Two qubits with Heisenberg exchange, and one mode with transverse coupling

With Pauli matrices X, Y, Z and an untruncated oscillator a, in units of a's quantum,
H = 0.5(Z₁ + Z₂) − 0.25(X₁X₂ + Y₁Y₂ + Z₁Z₂) + a†a + 0.8X₁(a + a†).
Bound the ground energy E from below, by sums of squares and by constraints on the ground state's moments.

Bounds are rounded outwards (lower ones down, upper ones up). Gaps and percentages come from the printed numbers, unless stated otherwise.

H is real and commutes with Z₁Z₂(−1)^(a†a). A Ritz state with up to 10 quanta gives E ≤ −1.56863864, which is S ≈ 0.319 below the uncoupled level at −1.250. Dropping the square A†A with A = 0.8X₁ + a leaves −0.64 + 0.5(Z₁ + Z₂) − 0.25(X₁X₂ + Y₁Y₂ + Z₁Z₂), so E ≥ −1.8900, a gap of 1.0 S.

Any other squares A†A may be dropped too, if what remains acts on the qubits alone. Letting A combine a, a† and qubit operators of the same symmetry gives −1.6150, closing 86% of that gap. Further terms in A, the best pair first, with the runners-up in brackets:
Z₁Z₂a and Z₁Z₂a†: −1.5765, 98% closed (in their place, the pair with Z₁a would reach about −1.5770 and that with Y₁Y₂a −1.6026).

Pruned and rounded, such a certificate is H = R + Σ Qᵢⱼvᵢ†vⱼ, with Q positive semidefinite and given by its lower triangle:
v = (X₁, X₂, iY₁Z₂, iZ₁Y₂, a, a†, Z₁Z₂a, Z₁Z₂a†),
Q = [0.49; −0.053, 0.018; 0.395, −0.072, 0.49; −0.072, 0.013, −0.053, 0.018; 0.308, 0.022, 0.092, −0.022, 0.467; 0.092, −0.022, 0.092, −0.022, 0, 0.033; 0.092, −0.022, 0.308, 0.022, −0.033, 0, 0.467; 0.092, −0.022, 0.092, −0.022, 0, 0.033, 0, 0.033].
Expanding reproduces H's terms with oscillators, here up to adjoints:
X₁a: 0.308 + 0.092 + 0.308 + 0.092 = 0.8
a†a: 0.467 + 0.033 + 0.467 + 0.033 = 1
X₂a: 0.022 − 0.022 + 0.022 − 0.022 = 0
iY₁Z₂a: −0.092 + 0.092 − 0.092 + 0.092 = 0
iZ₁Y₂a: 0.022 − 0.022 + 0.022 − 0.022 = 0
Z₁Z₂a†a: −2·0.033 + 2·0.033 = 0
What remains is R = −1.082 + 0.5(Z₁ + Z₂) − 0.038(X₁X₂ − Y₁Y₂) + 0.5Z₁Z₂, whose lowest eigenvalue gives E ≥ −1.585. This short version closes 95% of the first gap.

Allowing every A that is linear in the oscillator is the same as minimizing ⟨H⟩ over moments of degree 2 with all ⟨A†A⟩ ≥ 0, and gives −1.5750. An eigenstate also has ⟨[H, O]⟩ = 0, which that optimum violates. Of the most violated cases, these four gain most, with shares from unrounded bounds:
[H, iX₁Y₂a†a] = 0.8i(Y₂a − Y₂a†) − 0.5(Z₁a†a − Z₂a†a) + X₁X₂a†a − Y₁Y₂a†a has the mean −0.069. Imposed alone, it closes 48% of what is left.
[H, X₁X₂a²] = −1.6X₂a − 2X₁X₂a² + i(X₁Y₂a² + Y₁X₂a²) has the mean 0.096. Imposed alone, it closes 35% of what is left.
[H, X₁Z₂a] = −0.8Z₂ − 0.5i(Y₁a − Y₂a) − X₁Z₂a + iY₁Z₂a has the mean −0.044. Imposed alone, it closes 20% of what is left.
[H, iX₁Y₂a²] = −1.6iY₂a − 0.5(Z₁a² − Z₂a²) + X₁X₂a² − Y₁Y₂a² − 2iX₁Y₂a² has the mean −0.064. Imposed alone, it closes 18% of what is left.
A ground state has ⟨O†[H, O]⟩ ≥ 0 as well, since O cannot lower its energy. One case limits the fourth moment:
O = a²: ⟨1.6X₁a†²a + 2a†²a²⟩ ≤ 0.

In the table O runs over the products whose commutator fits the degree, and ⟨Oᵢ†[H, Oⱼ]⟩ is a positive matrix.
constraints | moments | lower bound | gap/S | time
degree 2: squares | 27 | −1.5750 | 0.020 | 10 ms
and [H, O] | 27 | −1.56942 | 0.0024 | 20 ms
and O†[H, O] | 27 | −1.56886 | 6.9e-4 | 60 ms
degree 4: squares alone | 65 | −1.5750 | 0.020 | 50 ms
and O†[H, O] for O = a² | 65 | −1.56877 | 4.1e-4 | 30 ms
and [H, O] | 65 | −1.568659 | 6.4e-5 | 40 ms
and O†[H, O] | 65 | −1.56863867* | 9.4e-8 | 0.1 s
*Proved, but the solver was too inaccurate to tell whether these constraints give more.
Squares of degree 4 alone gain nothing, as their quartic terms cannot cancel. The solver's residuals are bounded with the ground state's ‖aᵏψ‖ ≤ 0.8ᵏ, which follows from taking those powers for O. Maximizing ⟨H⟩ under the last row's constraints gives E ≤ −1.5686386 with no trial state.

With ⟨H⟩ held below the Ritz bound, the sixth row encloses these moments of the equal mixture of ground states:
moment | first row's optimum (uncertified) | proved
⟨Z₁⟩ | −0.720 | [−0.7291, −0.7288]
⟨Z₂⟩ | −0.986 | [−0.9827, −0.9825]
⟨X₁X₂⟩ | 0.124 | [0.1250, 0.1252]
⟨Y₁Y₂⟩ | −0.009 | [−0.0018, −0.0017]
⟨Z₁Z₂⟩ | 0.710 | [0.7178, 0.7181]
⟨X₁a⟩ | −0.501 | [−0.4741, −0.4739]
⟨a²⟩ | 0.401 | [0.3791, 0.3793]
⟨a†a⟩ | 0.286 | [0.2558, 0.2560]